A rotating quantum dot: 6 electrons (5 up, 1 down) with angular momentum 12 at coupling 1/2

In the 2D continuum and in oscillator units, 6 electrons (5 up, 1 down) have H = Σ (pᵢ² + rᵢ²)/2 + Σ 1/(2rᵢⱼ), with 15 pairs. Bound the lowest energy E with total angular momentum 12.

Final and intermediate bounds are rounded outwards (lower ones down, upper ones up), with their coefficients rounded in the safe direction. Gaps come from the printed bounds.

1. No repulsion. Angular momentum 12 takes at least 12 quanta, so E ≥ 12 + 6 = 18.

2. A tangent. 1/r is convex in r², so 1/r ≥ 3/(2d) − r²/(2d³) for any d > 0, which leaves a solvable oscillator. The sum of rᵢⱼ² is the particle number times the sum of squared distances from the centre of mass, so only the relative modes soften, to a frequency Ω. Here Ω² = 1 − 3/d³ and the constant is 11.25/d. The 12 quanta cost 1 each in the centre of mass and Ω < 1 otherwise, so with zero-point motion the oscillators give at least 1 + 17Ω. At and near the optimized d:
d = 2.4: Ω = √(1 − 3/2.4³) ≥ 0.8848 and E ≥ 1 + 17·0.8848 + 11.25/2.4 ≥ 20.729
d = 2.7: Ω = √(1 − 3/2.7³) ≥ 0.9206 and E ≥ 1 + 17·0.9206 + 11.25/2.7 ≥ 20.816
d = 3.4: Ω = √(1 − 3/3.4³) ≥ 0.9610 and E ≥ 1 + 17·0.9610 + 11.25/3.4 ≥ 20.645

3. A determinant. Fill the unit oscillator's orbitals, labelled by right and left circular quanta: (0,0) (1,0) (2,0) (3,0) (4,0) for spin up; (2,0) for spin down. The pair distribution follows from the form factors ⟨a|e^(ik·r)|b⟩, quoted without e^(−x/2), where x = k²/2. Each mode contributes the Laguerre polynomial Lₙ(y) on the diagonal, and the squared modulus (m!/n!)y^(n−m)[Lₘ^(n−m)(y)]² between m < n quanta, with y = x/2. The squared form factors between different orbitals are x/2 for (0,0)(1,0); x²/8 for (0,0)(2,0); x³/48 for (0,0)(3,0); x⁴/384 for (0,0)(4,0); x − x²/2 + x³/16 for (1,0)(2,0); 3x²/8 − x³/8 + x⁴/96 for (1,0)(3,0); x³/12 − x⁴/48 + x⁵/768 for (1,0)(4,0); 3x/2 − 3x²/2 + x³/2 − x⁴/16 + x⁵/384 for (2,0)(3,0); 3x²/4 − x³/2 + 11x⁴/96 − x⁵/96 + x⁶/3072 for (2,0)(4,0); 2x − 3x² + 13x³/8 − 19x⁴/48 + 3x⁵/64 − x⁶/384 + x⁷/18432 for (3,0)(4,0).
The diagonal form factors sum to 6 − 6x + 11x²/8 − 5x³/48 + x⁴/384, whose square is 36 − 72x + 105x²/2 − 71x³/4 + 203x⁴/64 − 61x⁵/192 + 83x⁶/4608 − 5x⁷/9216 + x⁸/147456.
Exchange removes the sum of all squared moduli, 5 + 5x²/2 − 5x³/4 + 5x⁴/12 − 9x⁵/128 + 31x⁶/4608 − x⁷/3072 + x⁸/147456 (spin up) and 1 − 2x + 5x²/4 − x³/4 + x⁴/64 (spin down).
Halving the rest, Σ⟨e^(ik·rᵢⱼ)⟩ = (15 − 35x + 195x²/8 − 65x³/8 + 263x⁴/192 − 95x⁵/768 + 13x⁶/2304 − x⁷/9216)e^(−x). By Fourier transformation, xʲe^(−x) adds to ⟨rˢ⟩ the Gaussian's value times (−s/2)(1 − s/2)…(j − 1 − s/2).
In Σ⟨1/rᵢⱼ⟩ the powers of x count as 1, 1/2, 3/4, 15/8, … times √(π/2), which gives (15 − 35/2 + 585/32 − 975/64 + 9205/1024 − 29925/8192 + 15015/16384 − 15015/131072)·√(π/2) ≤ 8.3785.
Its centre of mass isn't in the ground state, so the determinant is kept whole, with the oscillator energy 18, half of it kinetic.

4. The upper bound. Stretching that state by t gives ⟨H⟩ ≤ 9/t² + 9t² + 4.1893/t. At t = 1.06, E ≤ 22.075.

Result: 20.816 ≤ E ≤ 22.075. The gap is 30.9% of the trial energy's rise above step 1, 4.075.

The single tangent and the same determinant at other couplings, with gaps relative to the upper bound's rise above 18:
Coupling 0.1: 18.5726 ≤ 1 + 17·√(1 − 0.6/2.6³) + 2.25/2.6 ≤ E ≤ 9(1.01² + 1/1.01²) + 0.83785/1.01 ≤ 18.8332, a gap of 31.3%
Coupling 0.3: 19.7040 ≤ 1 + 17·√(1 − 1.8/2.7³) + 6.75/2.7 ≤ E ≤ 9(1.034² + 1/1.034²) + 2.51355/1.034 ≤ 20.4712, a gap of 31.0%
Coupling 0.75: 22.184 ≤ 1 + 17·√(1 − 4.5/2.8³) + 16.875/2.8 ≤ E ≤ 9(1.08² + 1/1.08²) + 6.283875/1.08 ≤ 24.033, a gap of 30.6%
Coupling 1.25: 24.844 ≤ 1 + 17·√(1 − 7.5/2.9³) + 28.125/2.9 ≤ E ≤ 9(1.14² + 1/1.14²) + 10.473125/1.14 ≤ 27.809, a gap of 30.2%
Coupling 2.5: 31.123 ≤ 1 + 17·√(1 − 15/3.1³) + 56.25/3.1 ≤ E ≤ 9(1.25² + 1/1.25²) + 20.94625/1.25 ≤ 36.580, a gap of 29.4%

Second case. 6 electrons (4 up, 2 down) have H = Σ (pᵢ² + rᵢ²)/2 + Σ 1/(2rᵢⱼ), with 15 pairs.

1. No repulsion. As in the last case.

2. A tangent. As in the last case.

3. A determinant. Fill the unit oscillator's orbitals, labelled by right and left circular quanta: (0,0) (1,0) (2,0) (3,0) for spin up; (2,0) (4,0) for spin down. The squared form factors between different orbitals are x/2 for (0,0)(1,0); x²/8 for (0,0)(2,0); x³/48 for (0,0)(3,0); x − x²/2 + x³/16 for (1,0)(2,0); 3x²/8 − x³/8 + x⁴/96 for (1,0)(3,0); 3x/2 − 3x²/2 + x³/2 − x⁴/16 + x⁵/384 for (2,0)(3,0); 3x²/4 − x³/2 + 11x⁴/96 − x⁵/96 + x⁶/3072 for (2,0)(4,0).
The diagonal form factors sum to 6 − 6x + 11x²/8 − 5x³/48 + x⁴/384, whose square is 36 − 72x + 105x²/2 − 71x³/4 + 203x⁴/64 − 61x⁵/192 + 83x⁶/4608 − 5x⁷/9216 + x⁸/147456.
Exchange removes the sum of all squared moduli, 4 + 3x²/2 − x³/2 + 11x⁴/96 − x⁵/96 + x⁶/2304 (spin up) and 2 − 6x + 33x²/4 − 53x³/12 + 55x⁴/48 − 5x⁵/32 + 53x⁶/4608 − x⁷/2304 + x⁸/147456 (spin down).
Halving the rest, Σ⟨e^(ik·rᵢⱼ)⟩ = (15 − 33x + 171x²/8 − 77x³/12 + 367x⁴/384 − 29x⁵/384 + 7x⁶/2304 − x⁷/18432)e^(−x).
In Σ⟨1/rᵢⱼ⟩ the powers of x count as 1, 1/2, 3/4, 15/8, … times √(π/2), which gives (15 − 33/2 + 513/32 − 385/32 + 12845/2048 − 9135/4096 + 8085/16384 − 15015/262144)·√(π/2) ≤ 8.7456.
Its centre of mass isn't in the ground state, so the determinant is kept whole, with the oscillator energy 18, half of it kinetic.

4. The upper bound. Stretching that state by t gives ⟨H⟩ ≤ 9/t² + 9t² + 4.3728/t. At t = 1.06, E ≤ 22.248.

Result: 20.816 ≤ E ≤ 22.248. The gap is 33.7% of the trial energy's rise above step 1, 4.248.

The single tangent and the same determinant at other couplings, with gaps relative to the upper bound's rise above 18:
Coupling 0.1: 18.5726 ≤ 1 + 17·√(1 − 0.6/2.6³) + 2.25/2.6 ≤ E ≤ 9(1.01² + 1/1.01²) + 0.87456/1.01 ≤ 18.8695, a gap of 34.1%
Coupling 0.3: 19.7040 ≤ 1 + 17·√(1 − 1.8/2.7³) + 6.75/2.7 ≤ E ≤ 9(1.036² + 1/1.036²) + 2.62368/1.036 ≤ 20.5776, a gap of 33.9%
Coupling 0.75: 22.184 ≤ 1 + 17·√(1 − 4.5/2.8³) + 16.875/2.8 ≤ E ≤ 9(1.09² + 1/1.09²) + 6.5592/1.09 ≤ 24.286, a gap of 33.4%
Coupling 1.25: 24.844 ≤ 1 + 17·√(1 − 7.5/2.9³) + 28.125/2.9 ≤ E ≤ 9(1.14² + 1/1.14²) + 10.932/1.14 ≤ 28.212, a gap of 33.0%
Coupling 2.5: 31.123 ≤ 1 + 17·√(1 − 15/3.1³) + 56.25/3.1 ≤ E ≤ 9(1.26² + 1/1.26²) + 21.864/1.26 ≤ 37.310, a gap of 32.0%

Those upper bounds use this case's own determinant. H doesn't involve spin, so every level of the more polarized first case also occurs here, and its upper bounds carry over. At coupling 1/2 that improves 22.248 to E ≤ 22.075.

Third case. 6 electrons (3 up, 3 down) have H = Σ (pᵢ² + rᵢ²)/2 + Σ 1/(2rᵢⱼ), with 15 pairs.

1. No repulsion. As in the last case.

2. A tangent. As in the last case.

3. A determinant. Fill the unit oscillator's orbitals, labelled by right and left circular quanta: (0,0) (1,0) (2,0) for spin up; (2,0) (3,0) (4,0) for spin down. The squared form factors between different orbitals are x/2 for (0,0)(1,0); x²/8 for (0,0)(2,0); x − x²/2 + x³/16 for (1,0)(2,0); 3x/2 − 3x²/2 + x³/2 − x⁴/16 + x⁵/384 for (2,0)(3,0); 3x²/4 − x³/2 + 11x⁴/96 − x⁵/96 + x⁶/3072 for (2,0)(4,0); 2x − 3x² + 13x³/8 − 19x⁴/48 + 3x⁵/64 − x⁶/384 + x⁷/18432 for (3,0)(4,0).
The diagonal form factors sum to 6 − 6x + 11x²/8 − 5x³/48 + x⁴/384, whose square is 36 − 72x + 105x²/2 − 71x³/4 + 203x⁴/64 − 61x⁵/192 + 83x⁶/4608 − 5x⁷/9216 + x⁸/147456.
Exchange removes the sum of all squared moduli, 3 + 3x²/4 − x³/8 + x⁴/64 (spin up) and 3 − 2x + 9x²/4 − 4x³/3 + 83x⁴/192 − 7x⁵/96 + 31x⁶/4608 − x⁷/3072 + x⁸/147456 (spin down).
Halving the rest, Σ⟨e^(ik·rᵢⱼ)⟩ = (15 − 35x + 99x²/4 − 391x³/48 + 523x⁴/384 − 47x⁵/384 + 13x⁶/2304 − x⁷/9216)e^(−x).
In Σ⟨1/rᵢⱼ⟩ the powers of x count as 1, 1/2, 3/4, 15/8, … times √(π/2), which gives (15 − 35/2 + 297/16 − 1955/128 + 18305/2048 − 14805/4096 + 15015/16384 − 15015/131072)·√(π/2) ≤ 8.6660.
Its centre of mass isn't in the ground state, so the determinant is kept whole, with the oscillator energy 18, half of it kinetic.

4. The upper bound. Stretching that state by t gives ⟨H⟩ ≤ 9/t² + 9t² + 4.333/t. At t = 1.06, E ≤ 22.211.

Result: 20.816 ≤ E ≤ 22.211. The gap is 33.1% of the trial energy's rise above step 1, 4.211.

The single tangent and the same determinant at other couplings, with gaps relative to the upper bound's rise above 18:
Coupling 0.1: 18.5726 ≤ 1 + 17·√(1 − 0.6/2.6³) + 2.25/2.6 ≤ E ≤ 9(1.01² + 1/1.01²) + 0.8666/1.01 ≤ 18.8616, a gap of 33.5%
Coupling 0.3: 19.7040 ≤ 1 + 17·√(1 − 1.8/2.7³) + 6.75/2.7 ≤ E ≤ 9(1.035² + 1/1.035²) + 2.5998/1.035 ≤ 20.5546, a gap of 33.3%
Coupling 0.75: 22.184 ≤ 1 + 17·√(1 − 4.5/2.8³) + 16.875/2.8 ≤ E ≤ 9(1.09² + 1/1.09²) + 6.4995/1.09 ≤ 24.231, a gap of 32.9%
Coupling 1.25: 24.844 ≤ 1 + 17·√(1 − 7.5/2.9³) + 28.125/2.9 ≤ E ≤ 9(1.14² + 1/1.14²) + 10.8325/1.14 ≤ 28.124, a gap of 32.4%
Coupling 2.5: 31.123 ≤ 1 + 17·√(1 − 15/3.1³) + 56.25/3.1 ≤ E ≤ 9(1.26² + 1/1.26²) + 21.665/1.26 ≤ 37.152, a gap of 31.5%

Those upper bounds use this case's own determinant. H doesn't involve spin, so every level of the more polarized first case also occurs here, and its upper bounds carry over. At coupling 1/2 that improves 22.211 to E ≤ 22.075.